A one-dimensional cluster A₄B₂ with contact forces

The real line holds four bosons A of mass 1 and two bosons B of mass 1. H = Σpᵢ²/2mᵢ + Σgᵢⱼδ(xᵢ − xⱼ) over 15 pairs (ħ = 1), where g(AA) = −1, g(AB) = −2 and g(BB) = −1. Is A₄B₂ stable, and where is the bottom E of its spectrum?

Decimal bounds, including those on the margin of stability, are rounded outwards (lower ones down, upper ones up). Percentages come from the printed bounds.

A pair of reduced mass μ has the cusp exp(−κ|x|), with κ = −μg: κ(AA) = 1 × 1/2 = 1/2, κ(AB) = 2 × 1/2 = 1 and κ(BB) = 1 × 1/2 = 1/2. So A₂ is bound at −½ × 1/2 × 1 = −1/4, AB is bound at −½ × 1 × 2 = −1 and B₂ is bound at −½ × 1/2 × 1 = −1/4.

Hall–Post: the internal kinetic energy is the sum of the pairs' relative ones with weights (mᵢ + mⱼ)/6, and each weight divides that pair's energy. That gives E ≥ −6 × (1/4)/(1/3) − 8 × 1/(1/3) − (1/4)/(1/3) = −117/4 = −29.2500.

Barta: E is at least the least Hψ/ψ of any positive ψ. The product ψ of the 15 cusps cancels every δ, and decays in each gap at the rate a = Σκ of the pairs spanning it. With vᵢ = −∂ᵢ ln ψ/mᵢ, the nine orderings up to reflection have
ordering | a | v | Hψ/ψ = −Σ½mv² | probability
AAAABB | 7/2, 6, 15/2, 8, 9/2 | −7/2, −5/2, −3/2, −1/2, 7/2, 9/2 | −107/4 | 0.0856
AAABAB | 7/2, 6, 15/2, 6, 9/2 | −7/2, −5/2, −3/2, 3/2, 3/2, 9/2 | −91/4 | 0.1142
AAABBA | 7/2, 6, 15/2, 6, 7/2 | −7/2, −5/2, −3/2, 3/2, 5/2, 7/2 | −83/4 | 0.1468
AABAAB | 7/2, 6, 13/2, 6, 9/2 | −7/2, −5/2, −1/2, 1/2, 3/2, 9/2 | −83/4 | 0.1317
AABABA | 7/2, 6, 13/2, 6, 7/2 | −7/2, −5/2, −1/2, 1/2, 5/2, 7/2 | −75/4 | 0.1694
AABBAA | 7/2, 6, 13/2, 6, 7/2 | −7/2, −5/2, −1/2, 1/2, 5/2, 7/2 | −75/4 | 0.0847
ABAAAB | 7/2, 6, 13/2, 6, 9/2 | −7/2, −5/2, −1/2, 1/2, 3/2, 9/2 | −83/4 | 0.1317
ABAABA | 7/2, 6, 13/2, 6, 7/2 | −7/2, −5/2, −1/2, 1/2, 5/2, 7/2 | −75/4 | 0.0847
BAAAAB | 9/2, 6, 13/2, 6, 9/2 | −9/2, −3/2, −1/2, 1/2, 3/2, 9/2 | −91/4 | 0.0512
The least value, in AAAABB, proves E ≥ −107/4 = −26.7500. The probabilities go as 1/Πa, halved for AABBAA, ABAABA and BAAAAB with no separate mirror image, and averaging with their unrounded values gives E ≤ −20.9170.

The v need not be a gradient. Squaring ∂ᵢ + mᵢvᵢ proves E ≥ −max Σ½mv² whenever the separation speeds of two neighbours, before and after their exchange, add up to at least −2g: 2 for AA, 4 for AB and 2 for BB. The optimum rounds to this, with v reversed and negated in mirror images.
ordering | v | Σ½mv²
AAAABB | −3.25, −2.25, −1.25, −0.25, 2.99, 3.99 | 21.0551
AAABAB | −3.41, −2.41, −1.41, 1.1, 1.86, 4.25 | 21.0782
AAABBA | −3.47, −2.47, −1.47, 1.27, 2.27, 3.88 | 21.06145
AABAAB | −3.56, −2.56, −0.73, 0.76, 1.76, 4.31 | 21.0057
AABABA | −3.65, −2.65, −0.64, 0.62, 2.43, 3.88 | 21.04915
AABBAA | −3.69, −2.69, −0.5, 0.5, 2.69, 3.69 | 21.1022
ABAAAB | −3.72, −2.53, −0.36, 0.64, 1.64, 4.32 | 21.06525
ABAABA | −3.81, −2.49, −0.5, 0.5, 2.49, 3.81 | 20.9662
BAAAAB | −4.31, −1.5, −0.5, 0.5, 1.5, 4.31 | 21.0761
In AABABA, for instance, AA has 2 × 1 = 2, AB has 2.01 + 1.99 = 4 with ABAABA, BA has 1.26 + 2.74 = 4 with AAABBA, AB has 1.81 + 2.19 = 4 with AABBAA and BA has 1.45 + 2.55 = 4 with AABAAB. Hence E ≥ −21.1022.

For an upper bound, let the rate in a gap depend freely on the two groups that it separates: a = 3.6 for A–A₃B₂, 4.3 for B–A₄B, 6.1 for A₂–A₂B₂, 6.1 for AB–A₃B, 7.5 for B₂–A₄, 7.4 for A₃–AB₂ and 6.7 for A₂B–A₂B.
ordering | probability | v | Σ½mv² | contacts Σga
AAAABB | 0.0978 | −3.6, −2.5, −1.3, −0.1, 3.2, 4.3 | 24.82 | −3.6 − 6.1 − 7.4 − 15 − 4.3 = −36.4
AAABAB | 0.1202 | −3.6, −2.5, −1.3, 1.3, 1.8, 4.3 | 22.16 | −3.6 − 6.1 − 14.8 − 12.2 − 8.6 = −45.3
AAABBA | 0.1436 | −3.6, −2.5, −1.3, 1.3, 2.5, 3.6 | 20.90 | −3.6 − 6.1 − 14.8 − 6.1 − 7.2 = −37.8
AABAAB | 0.1328 | −3.6, −2.5, −0.6, 0.6, 1.8, 4.3 | 20.83 | −3.6 − 12.2 − 13.4 − 6.1 − 8.6 = −43.9
AABABA | 0.1586 | −3.6, −2.5, −0.6, 0.6, 2.5, 3.6 | 19.57 | −3.6 − 12.2 − 13.4 − 12.2 − 7.2 = −48.6
AABBAA | 0.0793 | −3.6, −2.5, −0.6, 0.6, 2.5, 3.6 | 19.57 | −3.6 − 12.2 − 6.7 − 12.2 − 3.6 = −38.3
ABAAAB | 0.1328 | −3.6, −2.5, −0.6, 0.6, 1.8, 4.3 | 20.83 | −7.2 − 12.2 − 6.7 − 6.1 − 8.6 = −40.8
ABAABA | 0.0793 | −3.6, −2.5, −0.6, 0.6, 2.5, 3.6 | 19.57 | −7.2 − 12.2 − 6.7 − 12.2 − 7.2 = −45.5
BAAAAB | 0.0556 | −4.3, −1.8, −0.6, 0.6, 1.8, 4.3 | 22.09 | −8.6 − 6.1 − 6.7 − 6.1 − 8.6 = −36.1
The unrounded entries give E ≤ −20.9815, and sums of 3, 8 and 24 such functions, which lack in–out correlation between identical particles, give −20.9882, −20.9942 and −20.9997 (1.0 s).

Against E ≤ −20.9997, relative gaps are 39% for Hall–Post, 27% for Barta and 0.24% for the unrounded v, whose bound is −21.0508 (30 ms). Uncertified, the optimum's multipliers (and the trial state) give probability 0.149 (0.157) to AABABA, 0.140 (0.143) to AAABBA and 0.134 (0.133) to AABAAB, the trial state's three likeliest orderings, while ⟨δ⟩ is 1.63 (1.65) for AA, 1.91 (1.89) for AB and 1.81 (1.82) for BB.

The same bound on the fragments gives thresholds of at least −13.0672 for A + A₃B₂, at least −10.2092 for B + A₄B, at least −7.3335 for A₂ + A₂B₂, at least −6.8600 for AB + A₃B, at least −5.7456 for A₂B + A₂B, at least −3.8728 for A₃ + AB₂ and −11/4 for B₂ + A₄. So A₄B₂ is stable, by at least 7.9325, or about 38% of |E|.